Casimir inequalities for a spin-½ Heisenberg strip with four sites and five squares per cell

Each cell n ∈ ℤ has spins aₙ, bₙ, cₙ and dₙ of length ½ (ħ = 1), and

H = Σₙ [aₙ·bₙ + aₙ·cₙ + dₙ·bₙ₊₁ + bₙ·dₙ + cₙ·aₙ₊₁ + bₙ·aₙ₊₁ + cₙ·dₙ].

Bound the ground-state energy per cell, e, in exact rationals by adding angular momenta.

Bounds and percentage ranges are rounded outwards (lower ends down, upper ends up), but a fraction's decimal after ≈ is rounded to the nearest. The gap and percentages come from the printed bounds.

Averaged over n, let x = ⟨aₙ·bₙ⟩, y = ⟨aₙ·cₙ + dₙ·bₙ₊₁⟩/2, z = ⟨bₙ·dₙ + cₙ·aₙ₊₁⟩/2, u = ⟨bₙ·aₙ₊₁⟩ and v = ⟨cₙ·dₙ⟩, so that e = x + 2y + 2z + u + v. A block here is two groups of spins, with one coupling inside each and one between them. The pairs in a group of total length A add up to [A(A + 1) − Σs(s + 1)]/2, and groups of lengths A ≥ B have a scalar product in [−B(A + 1), AB]. A block's lowest level, averaged over its images under the lattice's symmetries, is a linear inequality on the means, and a linear program combines these.

Single bonds give x ≥ −3/4, y ≥ −3/4, z ≥ −3/4, u ≥ −3/4 and v ≥ −3/4, so e ≥ −3/4 − 3/2 − 3/2 − 3/4 − 3/4 = −21/4 = −5.25.

Blocks of three spins:
- a₁·(b₁ + c₁) ≥ −½×(1 + 1), so x + y ≥ −1 (the last optimum had −3/2).
- c₁·(a₁ + a₂) ≥ −½×(1 + 1), so y + z ≥ −1 (was −3/2).
- c₁·(a₁ + d₁) ≥ −½×(1 + 1), so y + v ≥ −1 (was −3/2).
- a₂·(b₁ + c₁) ≥ −½×(1 + 1), so z + u ≥ −1 (was −3/2).
- d₁·(b₁ + c₁) ≥ −½×(1 + 1), so z + v ≥ −1 (was −3/2).
Then e = (x + y) + (1/2)(y + z) + (1/2)(y + v) + (z + u) + (1/2)(z + v) ≥ −1 − 1/2 − 1/2 − 1 − 1/2 = −7/2 = −3.5. An optimal point is x = −1/2, y = −1/2, z = −1/2, u = −1/2, v = −1/2.

Blocks of four spins:
- a₂·(c₁ + b₂ + c₂) ≥ −½×(3/2 + 1), so x + y + z ≥ −5/4 (was −3/2).
- a₂·(b₁ + b₂ + c₂) ≥ −½×(3/2 + 1), so x + y + u ≥ −5/4 (was −3/2).
- b₁·(a₁ + d₁ + a₂) ≥ −½×(3/2 + 1), so x + z + u ≥ −5/4 (was −3/2).
- a₂·(b₁ + c₁ + c₂) ≥ −½×(3/2 + 1), so y + z + u ≥ −5/4 (was −3/2).
- c₁·(a₁ + d₁ + a₂) ≥ −½×(3/2 + 1), so y + z + v ≥ −5/4 (was −3/2).
Then e = (1/3)(x + y + z) + (1/3)(x + y + u) + (1/3)(x + z + u) + (1/3)(y + z + u) + (y + z + v) ≥ −5/12 − 5/12 − 5/12 − 5/12 − 5/4 = −35/12 ≈ −2.9167. An optimal point is x = −5/12, y = −5/12, z = −5/12, u = −5/12, v = −5/12.

Blocks of five spins:
- a₂·(b₁ + c₁ + b₂ + c₂) ≥ −½×(2 + 1), so x + y + z + u ≥ −3/2 (was −5/3).
Then e = (x + y + z + u) + (y + z + v) ≥ −3/2 − 5/4 = −11/4 = −2.75. An optimal point is x = −3/4, y = −1/4, z = −1/4, u = −1/4, v = −3/4. Such blocks of six gain nothing in x, y, z, u and v alone.

All two-group blocks of up to six among seven consecutive spins (ordered a₁, b₁, c₁, d₁, a₂, …), with 15 unknowns, stay at −11/4.

From above, take products of blocks in which two groups at full length are coupled to their least total spin. The projection theorem gives the moments, and a bond between blocks has their product. Periods of 1 and 2 cells were searched.
- Single spins, repeated every cell: point a₁, d₁ up and b₁, c₁ down. Then x = −1/4, y = −1/4, z = −1/4, u = −1/4 and v = −1/4, so e ≤ −7/4 = −1.75.
- Pairs: nothing lower was found.
- Up to four spins, repeated every cell: couple a₁ + d₁ (spin 1) with b₁ + c₁ (spin 1) to a singlet, so that, for example, ⟨a₁·b₁⟩ = −1/2. Then x = −1/2, y = (−1/2 + 0)/2 = −1/4, z = (−1/2 + 0)/2 = −1/4, u = 0 and v = −1/2, so e ≤ −2.

Numerically, weighted clusters of 13 spins certify e ≥ −2.579 (0.7 s for the best cluster tried), and a matrix-product state of bond dimension 32 certifies e ≤ −2.530 (1 s). The gap between the rational bounds −11/4 and −2 is 0.750, about 30% of |e| ≈ 2.530. By the numerical bounds, the rational lower bound's own error is 22 to 30% of that gap.

The matrix-product state has x = −0.376, y = −0.354, z = −0.353, u = −0.297 and v = −0.443 (uncertified). Its excess over −11/4 is the sum of each inequality's slack times its multiplier:

inequality | slack | multiplier | product
x + y + z + u ≥ −3/2 | 0.120 | 1 | 0.120
y + z + v ≥ −5/4 | 0.100 | 1 | 0.100

These products, from the rounded means, add up to 0.220.

With coupling J on the v bonds, e = x + 2y + 2z + u + Jv. The inequalities above give:

J | optimal x, y, z, u, v | e ≥
0 to 1 | −1/4, −1/4, −3/4, −1/4, −1/4 | −5/2 − (1/4)J
1 to 4 | −3/4, −1/4, −1/4, −1/4, −3/4 | −2 − (3/4)J